A spin glass with unequal bonds on the square lattice, repeating every 16 sites

The infinite square lattice consists of the integer points (x, y), with metric R² = x² + y². Spins σ = ±1 have H = −Σ J σσ′, with bonds on the pairs at R² = 1. The couplings have periods (4,0) and (0,4). Counting x from 0 along each row, the rows y = 0 to 3 of a cell are abcd, efgh, ijkl, mnop. Two letters name a bond, which may cross into the next cell. Unless listed, J = 1.

Sample 1: J = −1 on cg, dh, dp, ef, gk; J = −2 on hl; J = 2 on eh, im, jn, lp, mp; J = −3 on bf, ei; J = 3 on ad, bc, fg, fj, jk, no.
Sample 2: J = −1 on ef, im, ko, lp; J = −2 on kl; J = 2 on ad, bf, fj, gh, jk; J = −3 on cg, mp; J = 3 on ae, bc, bn, co, dh, gk, hl.
Sample 3: J = −1 on bf; J = 2 on am, cd, co, dh, ei, im, jk; J = −3 on fj, jn, lp; J = 3 on ae, cg, dp, eh, ko, mp.
Sample 4: J = −1 on bc, cg, dh, ei, im, lp, mp, op; J = −2 on fj, no; J = 2 on ae, co, gh; J = −3 on am; J = 3 on ij, il, jk, kl, ko.

Bound each sample's ground-state energy per cell, E₀, over all configurations of the infinite lattice.

Per cell, E = −S + 2W, where S is the sum of the strengths |J|, and W is that sum over the broken (positive) terms. A loop with a negative product of J is frustrated: it must break a bond. If such loops are weighted so that those through each term add to at most its strength, their total weight is at most W. Those tried here repeat no letter, and loops must close in the infinite lattice.

Sample 1 has S = 54. Its shortest candidates have 4 terms (adhe, adpm, cdpo, fgkj), and the best weights give W ≥ 3. Breaking ae, dp, gk in every cell would pay for these, but gives abfehd no break. Allowing up to 6 terms (16 candidates) gives 4.
The certificate puts weight 1 on adhe, cdpo, fgkj, fghlkj. So E₀ ≥ −54 + 2·4 = −46.
Setting σ = −1 only on a, b, c, d, e, h, and reversing all spins with each step of (0,4), breaks dh, dp, gh, gk, so W = 4 and E₀ = −46. The shortest loops proved 75% of W. A ground state can break terms with spare strength only at zero density, and here these are ab, ad, am, bc, bf, bn, cg, ef, eh, ei, fg, fj, hl, ij, il, im, jk, jn, ko, lp, mn, mp, no.

Sample 2 has S = 56. Its shortest candidates have 4 terms (abfe, adpm, bcgf, cdhg, efji, ghlk, ijnm, ilpm, jkon, klpo), and the best weights give W ≥ 7. Breaking am, ef, fg, gh, im, ko in every cell would pay for these, but gives abnmpd no break. Allowing up to 6 terms (28 candidates) gives 9.
The certificate puts weight 2 on ghlk; 1 on bcgf, efji, ilpm, jkon, abnmpd, adcopm, bcgkjf. So E₀ ≥ −56 + 2·9 = −38.
Setting σ = +1 only on f, g, j, k, m breaks am, bf, gh, ij, jn, lp, mn, so W = 9 and E₀ = −38. The shortest loops proved 78% of W. Strength is spare on ae, bc, bn, cg, co, dh, eh, hl.

Sample 3 has S = 57. Its shortest candidates have 4 terms (abfe, bcgf, efji, fgkj, ijnm, ilpm, jkon, klpo), and the best weights give W ≥ 6. Breaking ab, fg, ij, il, kl, no in every cell would pay for these, but gives aefbnm no break. Allowing up to 6 terms (20 candidates) gives 7.
The certificate puts weight 1 on ilpm, jkon; 1/2 on abfe, bcgf, efji, fgkj, ijnm, klpo, bcokjn, cdplko, ehlpmi, ghlpok. So E₀ ≥ −57 + 2·7 = −43.
Setting σ = +1 only on j breaks bf, ij, jk, lp, so W = 7 and E₀ = −43. The shortest loops proved 86% of W. Strength is spare on ab, ad, ae, am, bn, cd, cg, co, dh, dp, eh, ei, fj, gh, jn, mn, mp.

Sample 4 has S = 49. Its shortest candidates have 4 terms (abnm, adhe, cdpo, ehli, fgkj, ijnm, ilpm, jkon), and the best weights give W ≥ 6. Breaking ab, cd, eh, fg, jn, lp in every cell would pay for these, but gives aefbnm no break. Allowing up to 6 terms (28 candidates) gives 7.
The certificate puts weight 1 on abnm, adhe, cdpo, ilpm, jkon, bcgkjf, fghlkj. So E₀ ≥ −49 + 2·7 = −35.
Setting σ = +1 only on a, b, d, e, f, n, p breaks cd, cg, eh, fg, im, jn, mn, so W = 7 and E₀ = −35. The shortest loops proved 86% of W. Strength is spare on ae, am, co, ef, ei, gh, ij, il, kl, ko, no.

All this took 0.2 s, with the cell's loops already listed.